Casimir bounds for Mn₅Fe₄ as a 9-site fragment of the face-centred cubic lattice

Sites 1, 2, 4, 9 are Fe³⁺ (s = 5/2); sites 3, 5, 6, 7, 8 are Mn³⁺ (s = 2). H = Σ J Sᵢ·Sⱼ over 13 bonds (model values, cm⁻¹):
J = 10 on 1–2, 2–5, 3–4, 4–6, 7–9, 8–9
J = 6 on 3–5, 3–6, 5–6, 5–7, 5–8, 6–8, 7–8
Bound E₀, the lowest of its 4,050,000 energies, by splitting H into solvable pieces.

Bounds are rounded outwards (lower ones down, upper ones up). Gaps, the slack and its shares come from the printed numbers.

If H is a sum of pieces, E₀ is at least the sum of their lowest eigenvalues. S(A) sums the spins on the sites A, so S(A)² = Σ s(s+1) + 2Σ Sᵢ·Sⱼ. Two such spins of sizes a and b, coupled to c (written a ⊗ b → c), have S(A)·S(B) = [c(c+1) − a(a+1) − b(b+1)]/2. Images are under (3 7)(4 9)(6 8).

Minimizing each bond, E₀ ≥ −10×(5/2)×(5/2 + 1) − 5×10×2×(5/2 + 1) − 7×6×2×(2 + 1) = −689.5. That would need S₅·S(2,3,6,7,8) = −7 − 4×6 = −31, below its minimum −23.

A star is a site with some of its neighbours. A linear program shares the couplings among stars:
  3 S₅·S(3,6,7,8) ≥ −3×2×(8 + 1) = −54
  3 S₆·S(3,4,5,8) ≥ −3×2×(17/2 + 1) = −57; likewise S₈·S(5,6,7,9)
  3 S₃·S(4,5,6) ≥ −3×2×(13/2 + 1) = −45; likewise S₇·S(5,8,9)
  10 S₂·S(1,5) ≥ −10×(5/2)×(9/2 + 1) = −137.5
  7 S₄·S(3,6) ≥ −7×(5/2)×(4 + 1) = −87.5; likewise S₉·S(7,8)
Pairs in several pieces get their full J: 7 + 3 = 10 on 3–4, 4–6; 2×3 = 6 on 3–5, 3–6, 5–6, 6–8 (and pairs equivalent by symmetry). So E₀ ≥ −54 − 2×57 − 2×45 − 137.5 − 2×87.5 = −570.5. No weights do better: ⟨Sᵢ·Sⱼ⟩ = −8.75 on 1–2; −5 on 2–5, 5–6, 5–8; −7 on 3–4, 7–9; −4 on 3–5, 3–6, 5–7, 7–8; −5.5 on 4–6, 8–9; −4.5 on 6–8 obeys all such inequalities at this energy. But it makes S(3,4,6)² = 20.75 + 2×(−7 − 4 − 5.5) = −12.25, below its minimum 0.75.

Adding triangles:
  10 S₂·S(1,5) ≥ −10×(5/2)×(9/2 + 1) = −137.5
  3 S(3,4,6)² ≥ 3×(1/2)×(3/2) = 2.25; likewise S(7,8,9)²
  4 S₄·S(3,6) ≥ −4×(5/2)×(4 + 1) = −50; likewise S₉·S(7,8)
  6 S₅·S(3,7) ≥ −6×2×(4 + 1) = −60
  3 S(5,6,8)² ≥ 0
Pairs in several pieces get their full J: 6 + 4 = 10 on 3–4, 4–6 (and pairs equivalent by symmetry). Subtract the squares' s(s+1) terms, 6×8.75 + 21×6 = 178.5. So E₀ ≥ −137.5 + 2×2.25 − 2×50 − 60 − 178.5 = −471.5. Bicliques such as S(3,6)·S(4,5) gain nothing.

S(A)², S(B)² and S(A)·S(B) commute, so mixed pieces are solvable too, bonded or not:
  6 S₅·S(3,6,7,8) + S(3,6,7,8)² is least at 2 ⊗ 6 → 4: 6×(−14) + 42 = −42
  10 S₂·S(1,5) ≥ −10×(5/2)×(9/2 + 1) = −137.5
  −0.15 S₃·S(6,7) + 0.05 S(6,7)² is least at 2 ⊗ 3 → 5: −0.15×6 + 0.05×12 = −0.3 [2 images]
  −2.1 S₃·S(6,8) + S(6,8)² is least at 2 ⊗ 2 → 4: −2.1×4 + 6 = −2.4 [2 images]
  10 S₄·S(3,6) + 3.125 S(3,6)² is least at 5/2 ⊗ 4 → 3/2: 10×(−12.5) + 3.125×20 = −62.5 [2 images]
  −1.7 S₃·S₇ ≥ −1.7×2×2 = −6.8
Pairs in several pieces get their full J: 6.25 + 2 − 0.15 − 2.1 = 6 on 3–6; 2 − 2×0.15 − 1.7 = 0 on 3–7; 2 + 0.1 − 2.1 = 0 on 3–8; 3×2 = 6 on 6–8 (and pairs equivalent by symmetry). Subtract the squares' s(s+1) terms, 20.7×6 = 124.2. So E₀ ≥ −42 − 137.5 − 2×0.3 − 2×2.4 − 2×62.5 − 6.8 − 124.2 = −440.9.

Any state's mean energy bounds E₀ from above. A collinear state with 2, 3, 6, 7, 8 down frustrates 3–6, 6–8, 7–8 and gives −62.5 − 5×50 − 4×24 + 3×24 = −336.5. In a coupled state Sᵢ acts as gᵢS(A) (projection theorem), with g = 1 at first. Joining A to B adds the energy K times the product S(A)·S(B), where K = Σ J gᵢgⱼ over the bonds between them:
  Align S(1,5) to 9/2: g = 4/9 for s = 2 and 5/9 for s = 5/2.
  Align S(3,6) to 4: g = 1/2, inner bonds 6×4 = 24.
  Align S(7,8) to 4: g = 1/2, inner bonds 6×4 = 24.
  S(3,6) with S₄, 4 ⊗ 5/2 → 3/2: product (3.75 − 20 − 8.75)/2 = −12.5, K = 2×10×(1/2) = 10, energy −125; g scales by (20 − 12.5)/3.75 = 2 and −1.
  S(7,8) with S₉, 4 ⊗ 5/2 → 3/2: product (3.75 − 20 − 8.75)/2 = −12.5, K = 2×10×(1/2) = 10, energy −125; g scales by (20 − 12.5)/3.75 = 2 and −1.
  S₂ with S(7,8,9), 5/2 ⊗ 3/2 → 4: product (20 − 8.75 − 3.75)/2 = 3.75, K = 0, energy 0; g scales by (8.75 + 3.75)/20 = 5/8 and 3/8.
  S(2,7,8,9) with S(3,4,6), 4 ⊗ 3/2 → 11/2: product (35.75 − 20 − 3.75)/2 = 6, K = 6×(3/8) = 2.25, energy 13.5; g scales by (20 + 6)/35.75 = 8/11 and 3/11.
  S(1,5) with S(2,3,4,6,7,8,9), 9/2 ⊗ 11/2 → 1: product (2 − 24.75 − 35.75)/2 = −29.25, K = 10×(5/11)×(5/9) + 10×(4/9)×(5/11) + 4×6×(3/11)×(4/9) = 82/11, energy −4797/22.
So E₀ ≤ 2×24 − 2×125 + 13.5 − 4797/22 = −4472/11, with S = 1.

method | certified E₀ | relative gap to −423.17
13 bonds | ≥ −689.50 | 63%
+ 59 stars | ≥ −570.50 | 35%
+ 5 triangles | ≥ −471.50 | 11%
+ 4 bicliques | ≥ −471.50 | 11%
9 pieces as above | ≥ −440.90 | 4.2%
best mixed pieces found (0.4 s) | ≥ −440.74 | 4.2%
SDP, ⟨O†O⟩ ≥ 0 for O linear in the spins (21 moments, <0.1 s) | ≥ −501.72 | 19%
SDP, O quadratic (372 moments, 0.1 s) | ≥ −425.59 | 0.57%
collinear | ≤ −336.50 | 20%
coupled | ≤ −406.54 | 3.9%
matrix-product state (80 multiplets kept, S = 0, 0.7 s) | ≤ −423.17 | 0

Uncertified ⟨Sᵢ·Sⱼ⟩, averaged over images, in the matrix-product state (coupled state in brackets): −8.02 (−7.39) on 1–2, −5.44 (−5.91) on 2–5, −5.81 (−6.25) on 3–4, −4.15 (−3.55) on 3–5, 2.83 (4.00) on 3–6, −5.82 (−6.25) on 4–6, −2.29 (−3.55) on 5–6, −2.11 (2.25) on 6–8. The last split's slack, −423.17 + 440.9 = 17.73, divides among its pieces by how far their means in that state (from unrounded correlations) exceed their minima:
piece | mean | minimum | share with images
6 S₅·S(3,6,7,8) + S(3,6,7,8)² | −34.9 | −42 | 40%
−2.1 S₃·S(6,8) + S(6,8)² | −0.85 | −2.4 | 17%
10 S₂·S(1,5) | −134.6 | −137.5 | 16%
10 S₄·S(3,6) + 3.125 S(3,6)² | −61.1 | −62.5 | 16%
−1.7 S₃·S₇ | −5.2 | −6.8 | 9%
−0.15 S₃·S(6,7) + 0.05 S(6,7)² | −0.16 | −0.3 | 2%